One qubit and two modes with anisotropic and longitudinal coupling

With Pauli matrices X, Y, Z and untruncated oscillators a and b, in units of a's quantum,
H = 0.25Z + a†a + b†b + [(X − 0.5iY)a† + h.c.] + Z(b + b†).
Bound the ground energy E from below, by sums of squares and by constraints on the ground state's moments.

Bounds are rounded outwards (lower ones down, upper ones up). Gaps and percentages come from the printed numbers, unless stated otherwise.

H is real and commutes with Z(−1)^(a†a). A Ritz state with up to 12 quanta gives E ≤ −1.463173, which is S ≈ 1.21 below the uncoupled level at −0.250. Dropping the squares A†A with A = X − 0.5iY + a and A†A with A = Z + b leaves −2.25 − 0.75Z, so E ≥ −3.0000, a gap of 1.3 S.

Any other squares A†A may be dropped too, if what remains acts on the qubit alone. Letting A combine a, a†, b, b† and qubit operators of the same symmetry gives −2.4641, closing 35% of that gap. Further terms in A, the best pair first, with the runners-up in brackets:
iYa and iYa†: −1.7790, 79% closed (in their place, the pair with iYb would reach about −1.7790 and that with Xb −2.0926).
Xa and Xa†: −1.5439, 95% closed (in their place, the pair with Za would reach about −1.7217 and that with Xb −1.7448).
Zb and Zb†: −1.5387, 95% closed (in their place, the pair with Xb would reach about −1.5439 and that with Za −1.5439).

Pruned and rounded, such a certificate is H = R + Σ Qᵢⱼvᵢ†vⱼ, with Q positive semidefinite and given by its lower triangle:
v = (1, Z, b, b†, Xa, Xa†, iYa, iYa†),
Q = [0.04; 0.06, 1.24; −0.05, 0.69, 0.84; 0.05, 0.31, 0, 0.16; 0.07, 0.23, 0.07, 0.1, 0.21; −0.03, −0.22, −0.1, −0.07, −0.09, 0.06; 0.06, 0.63, 0.06, 0.26, 0.07, −0.09, 0.61; 0.01, 0.33, 0.26, 0.06, 0.09, −0.07, 0.09, 0.12].
Expanding reproduces H's terms with oscillators, for example:
Xa: 0.07 − 0.03 + 0.63 + 0.33 = 1
iYa: 0.06 − 0.01 + 0.23 + 0.22 = 0.5
Zb: 0.69 + 0.31 = 1
a†a: 0.21 + 0.06 + 0.61 + 0.12 = 1
b†b: 0.84 + 0.16 = 1
b: −0.05 + 0.05 = 0
a²: −0.09 + 0.09 = 0
Za²: −0.09 + 0.09 = 0
Za†a: −2·0.07 + 2·0.07 = 0
Xab: −0.1 + 0.1 = 0
What remains is R = −1.62 − 0.01Z, whose lowest eigenvalue gives E ≥ −1.63. This short version closes 89% of the first gap.

Allowing every A that is linear in the oscillators is the same as minimizing ⟨H⟩ over moments of degree 2 with all ⟨A†A⟩ ≥ 0, and gives −1.5387. An eigenstate also has ⟨[H, O]⟩ = 0, which that optimum violates. For example, with shares from unrounded bounds:
[H, Zb] = −1 − Zb − Xab + Xa†b − 2i(Yab + Ya†b) has the mean 0.31. Imposed alone, it closes 25% of what is left.
[H, Xa] = −1 − 0.5Z − Xa + 0.5iYa + Za² − Za†a + 2i(Yab + Yb†a) has the mean 0.24. Imposed alone, it closes 12% of what is left.
[H, iYa] = −0.5 − Z + 0.5Xa − iYa − 2(Za² + Za†a − Xab − Xb†a) has the mean −0.099. Imposed alone, it closes under 1% of what is left.
A ground state has ⟨O†[H, O]⟩ ≥ 0 as well, since O cannot lower its energy. The cases that limit the fourth moments are
O = a²: ⟨2Xa†²a − iYa†²a + 2a†²a²⟩ ≤ 0.
O = ab: ⟨Za†b†a + Xa†b†b − 0.5iYa†b†b + 2a†b†ab⟩ ≤ 0.
O = b²: ⟨2Zb†²b + 2b†²b²⟩ ≤ 0.

In the table O runs over the products whose commutator fits the degree, and ⟨Oᵢ†[H, Oⱼ]⟩ is a positive matrix.
constraints | moments | lower bound | gap/S | time
degree 2: squares | 17 | −1.5387 | 0.062 | 10 ms
and [H, O] | 17 | −1.4943 | 0.026 | 10 ms
and O†[H, O] | 17 | −1.4943 | 0.026 | 20 ms
degree 4: squares alone | 75 | −1.5387 | 0.062 | 60 ms
and O†[H, O] for O = a², ab, b² | 75 | −1.4673 | 0.0034 | 30 ms
and [H, O] | 75 | −1.4650 | 0.0015 | 50 ms
and O†[H, O] | 75 | −1.463244 | 5.9e-5 | 70 ms
Squares of degree 4 alone gain nothing, as their quartic terms cannot cancel. The solver's residuals are bounded with the ground state's ‖aᵏψ‖ ≤ 1.5ᵏ and ‖bᵏψ‖ ≤ 1, which follow from taking those powers for O. Maximizing ⟨H⟩ under the last row's constraints gives E ≤ −1.438 with no trial state.

With ⟨H⟩ held below the Ritz bound, the sixth row encloses these moments of the equal mixture of ground states:
moment | first row's optimum (uncertified) | proved
⟨Z⟩ | 0.189 | [0.27, 0.34]
⟨Xa⟩ | −0.616 | [−0.62, −0.60]
⟨iYa⟩ | −0.193 | [−0.25, −0.23]
⟨Zb⟩ | −0.532 | [−0.43, −0.40]
⟨a²⟩ | 0.520 | [0.48, 0.50]
⟨a†a⟩ | 0.520 | [0.48, 0.51]
⟨b†b⟩ | 0.384 | [0.24, 0.28]